Three-spin clusters in a Heisenberg magnet on a graph of seven sites and twelve bonds

Site i has spin sᵢ and spin vector Sᵢ (ħ = 1). Enclose the lowest eigenvalue E₀ of
  (a) H = 3S₁·S₂ + S₁·S₃ + S₁·S₄ + 2S₂·S₄ + S₂·S₅ + 3S₃·S₄ + S₃·S₅ + 2S₃·S₆ + 3S₄·S₅ + 2S₅·S₆ + 3S₅·S₇ + S₆·S₇, with all spins 1/2
  (b) H = 6S₁·S₂ + 6S₁·S₃ + S₁·S₄ + 4S₂·S₄ + 4S₂·S₅ + S₃·S₄ + S₃·S₅ + 6S₃·S₆ + 4S₄·S₅ + 4S₅·S₆ + S₅·S₇ + 6S₆·S₇, with all spins 1/2
  (c) H = 2S₁·S₂ + 3S₁·S₃ + 3S₁·S₄ + 3S₂·S₄ + 4S₂·S₅ + 2S₃·S₄ + 4S₃·S₅ + 3S₃·S₆ + 2S₄·S₅ + 3S₅·S₆ + 3S₅·S₇ + 4S₆·S₇, with all spins 1/2

Bounds are rounded outwards (lower ones down, upper ones up). Percentages come from the rounded numbers as printed.

(a) Giving each term its own lowest eigenvalue, E₀ ≥ −69/4. On the doublets of three spins ½, the swaps 2Sᵢ·Sⱼ + ½ act as reflections in mirrors 60° apart. So a cluster with couplings u, v, w has the levels −(u + v + w)/4 ± R/2, with R² = u² + v² + w² − uv − uw − vw, and a quartet at (u + v + w)/4. Split H into these parts:
  2S₁·S₂ + S₁·S₃ has R² = 4 + 1 − 2 = 3, minimum −3/4 − √3/2
  S₁·S₂ + S₁·S₄ + S₂·S₄ has R² = 1 + 1 + 1 − 1 − 1 − 1 = 0, minimum −3/4
  S₂·S₄ + S₂·S₅ + S₄·S₅ has R² = 0, minimum −3/4
  S₃·S₄ + S₃·S₅ + S₄·S₅ has R² = 0, minimum −3/4
  2S₃·S₄ + 2S₃·S₆ has R² = 4 + 4 − 4 = 4, minimum −2
  S₄·S₅ + S₅·S₇ has R² = 1 + 1 − 1 = 1, minimum −1
  2S₅·S₆ + 2S₅·S₇ + S₆·S₇ has R² = 4 + 4 + 1 − 4 − 2 − 2 = 1, minimum −7/4
The shared terms add up: 2 + 1 = 3 for S₁·S₂; 1 + 1 = 2 for S₂·S₄; 1 + 1 + 1 = 3 for S₄·S₅; 1 + 2 = 3 for S₃·S₄, S₅·S₇. So E₀ ≥ −31/4 − √3/2 ≥ −8.6161.

For an upper bound, take 2a − 2b + c, where a = (1,2)(3,4)(5,7), b = (1,2)(3,6)(4,5), c = (1,2)(3,7)(4,6) are products of singlets (↑↓ − ↓↑)/√2, with the free spin up. Between two of them, Sᵢ·Sⱼ is −3/4 or 3/4 times the overlap if their bonds link i to j in an odd or even number of steps, and otherwise 0. So
  ⟨a|H|a⟩ = (3/4)(−3 − 3 − 3) = −27/4
  ⟨a|b⟩ = −1/4, ⟨a|H|b⟩ = (−3/16)(−3 − 3 + 1 − 2 − 3 − 2 − 3 + 1) = 21/8
  ⟨a|c⟩ = −1/4, ⟨a|H|c⟩ = (−3/16)(−3 − 3 + 1 + 2 − 3 + 2 − 3 − 1) = 3/2
  ⟨b|H|b⟩ = (3/4)(−3 − 2 − 3) = −6
  ⟨b|c⟩ = 1/4, ⟨b|H|c⟩ = (3/16)(−3 + 3 − 1 − 2 − 3 + 2 + 3 + 1) = 0
  ⟨c|H|c⟩ = (3/4)(−3) = −9/4
and ⟨H⟩ = [4·(−27/4) − 8·(21/8) + 4·(3/2) + 4·(−6) − 9/4]/[4 − 8·(−1/4) + 4·(−1/4) + 4 − 4·(1/4) + 1] = −91/12 ≤ −7.5833.

Hence −8.6161 ≤ E₀ ≤ −7.5833, a gap of 14% of the trial energy's depth below the spectrum's mean (at 0). Numerically (uncertified) E₀ ≈ −7.7216, so the lower bound has 87% of the slack.

(b) Term by term, E₀ ≥ −33. Split H into these parts:
  6S₁·S₂ + 5S₁·S₃ has R² = 36 + 25 − 30 = 31, minimum −11/4 − √31/2
  S₁·S₃ + S₁·S₄ + S₃·S₄ has R² = 0, minimum −3/4
  4S₂·S₄ + 4S₂·S₅ + 4S₄·S₅ has R² = 16 + 16 + 16 − 16 − 16 − 16 = 0, minimum −3
  S₃·S₅ + 2S₃·S₆ + 2S₅·S₆ has R² = 1 + 4 + 4 − 2 − 2 − 4 = 1, minimum −7/4
  4S₃·S₆ + 4S₆·S₇ has R² = 16 + 16 − 16 = 16, minimum −4
  2S₅·S₆ + S₅·S₇ + 2S₆·S₇ has R² = 4 + 1 + 4 − 2 − 4 − 2 = 1, minimum −7/4
Here 5 + 1 = 6 for S₁·S₃; 2 + 4 = 6 for S₃·S₆; 2 + 2 = 4 for S₅·S₆; 4 + 2 = 6 for S₆·S₇. So E₀ ≥ −14 − √31/2 ≥ −16.7839.

For an upper bound, take a − b − c, where a = (1,2)(3,6)(4,5), b = (1,3)(4,5)(6,7), c = (1,2)(4,5)(6,7). So
  ⟨a|H|a⟩ = (3/4)(−6 − 6 − 4) = −12
  ⟨a|b⟩ = −1/4, ⟨a|H|b⟩ = (−3/16)(−6 − 6 − 6 − 4 − 6) = 21/4
  ⟨a|c⟩ = −1/2, ⟨a|H|c⟩ = (−3/8)(−6 − 6 − 4 − 6) = 33/4
  ⟨b|H|b⟩ = (3/4)(−6 − 4 − 6) = −12
  ⟨b|c⟩ = 1/2, ⟨b|H|c⟩ = (3/8)(−6 − 6 − 4 − 6) = −33/4
  ⟨c|H|c⟩ = (3/4)(−6 − 4 − 6) = −12
and ⟨H⟩ = [−12 − 2·(21/4) − 2·(33/4) − 12 + 2·(−33/4) − 12]/[1 − 2·(−1/4) − 2·(−1/2) + 1 + 2·(1/2) + 1] = −159/11 ≤ −14.4545.

Hence −16.7839 ≤ E₀ ≤ −14.4545, a gap of 16% of the trial energy's depth below the spectrum's mean (at 0). Numerically E₀ ≈ −14.8397, so the lower bound has 83% of the slack.

(c) Term by term, E₀ ≥ −27. Split H into these parts:
  (3/2)S₁·S₂ + (3/2)S₁·S₄ + (3/2)S₂·S₄ has R² = 9/4 + 9/4 + 9/4 − 9/4 − 9/4 − 9/4 = 0, minimum −9/8
  (1/2)S₁·S₂ + (1/2)S₂·S₅ has R² = 1/4 + 1/4 − 1/4 = 1/4, minimum −1/2
  (3/2)S₁·S₃ + (3/2)S₁·S₄ + (3/2)S₃·S₄ has R² = 0, minimum −9/8
  (3/2)S₁·S₃ + (3/2)S₃·S₅ has R² = 9/4 + 9/4 − 9/4 = 9/4, minimum −3/2
  S₂·S₅ + S₃·S₅ has R² = 1, minimum −1
  (3/2)S₂·S₄ + (3/2)S₂·S₅ + (3/2)S₄·S₅ has R² = 0, minimum −9/8
  S₂·S₅ + S₅·S₇ has R² = 1, minimum −1
  (1/2)S₃·S₄ + (1/2)S₃·S₅ + (1/2)S₄·S₅ has R² = 1/4 + 1/4 + 1/4 − 1/4 − 1/4 − 1/4 = 0, minimum −3/8
  S₃·S₅ + S₃·S₆ + S₅·S₆ has R² = 0, minimum −3/4
  2S₃·S₆ + 2S₆·S₇ has R² = 4 + 4 − 4 = 4, minimum −2
  2S₅·S₆ + 2S₅·S₇ + 2S₆·S₇ has R² = 4 + 4 + 4 − 4 − 4 − 4 = 0, minimum −3/2
Here 3/2 + 1/2 = 2 for S₁·S₂, S₃·S₄, S₄·S₅; 3/2 + 3/2 = 3 for S₁·S₄, S₂·S₄, S₁·S₃; 1/2 + 1 + 3/2 + 1 = 4 for S₂·S₅; 3/2 + 1 + 1/2 + 1 = 4 for S₃·S₅; 1 + 2 = 3 for S₅·S₇, S₃·S₆, S₅·S₆; 2 + 2 = 4 for S₆·S₇. So E₀ ≥ −12.

For an upper bound, take 3a + 2b + c, where a = (1,3)(2,5)(6,7), b = (1,2)(3,5)(6,7), c = (1,2)(3,6)(5,7). So
  ⟨a|H|a⟩ = (3/4)(−3 − 4 − 4) = −33/4
  ⟨a|b⟩ = 1/2, ⟨a|H|b⟩ = (3/8)(−2 − 3 − 4 − 4 − 4) = −51/8
  ⟨a|c⟩ = 1/4, ⟨a|H|c⟩ = (3/16)(−2 − 3 − 4 − 4 − 3 + 3 − 3 − 4) = −15/4
  ⟨b|H|b⟩ = (3/4)(−2 − 4 − 4) = −15/2
  ⟨b|c⟩ = 1/2, ⟨b|H|c⟩ = (3/8)(−2 − 4 − 3 + 3 − 3 − 4) = −39/8
  ⟨c|H|c⟩ = (3/4)(−2 − 3 − 3) = −6
and ⟨H⟩ = [9·(−33/4) + 12·(−51/8) + 6·(−15/4) + 4·(−15/2) + 4·(−39/8) − 6]/[9 + 12·(1/2) + 6·(1/4) + 4 + 4·(1/2) + 1] = −915/94 ≤ −9.7340.

Hence −12 ≤ E₀ ≤ −9.7340, a gap of 23% of the trial energy's depth below the spectrum's mean (at 0). Numerically E₀ ≈ −9.9680, so the lower bound has 90% of the slack.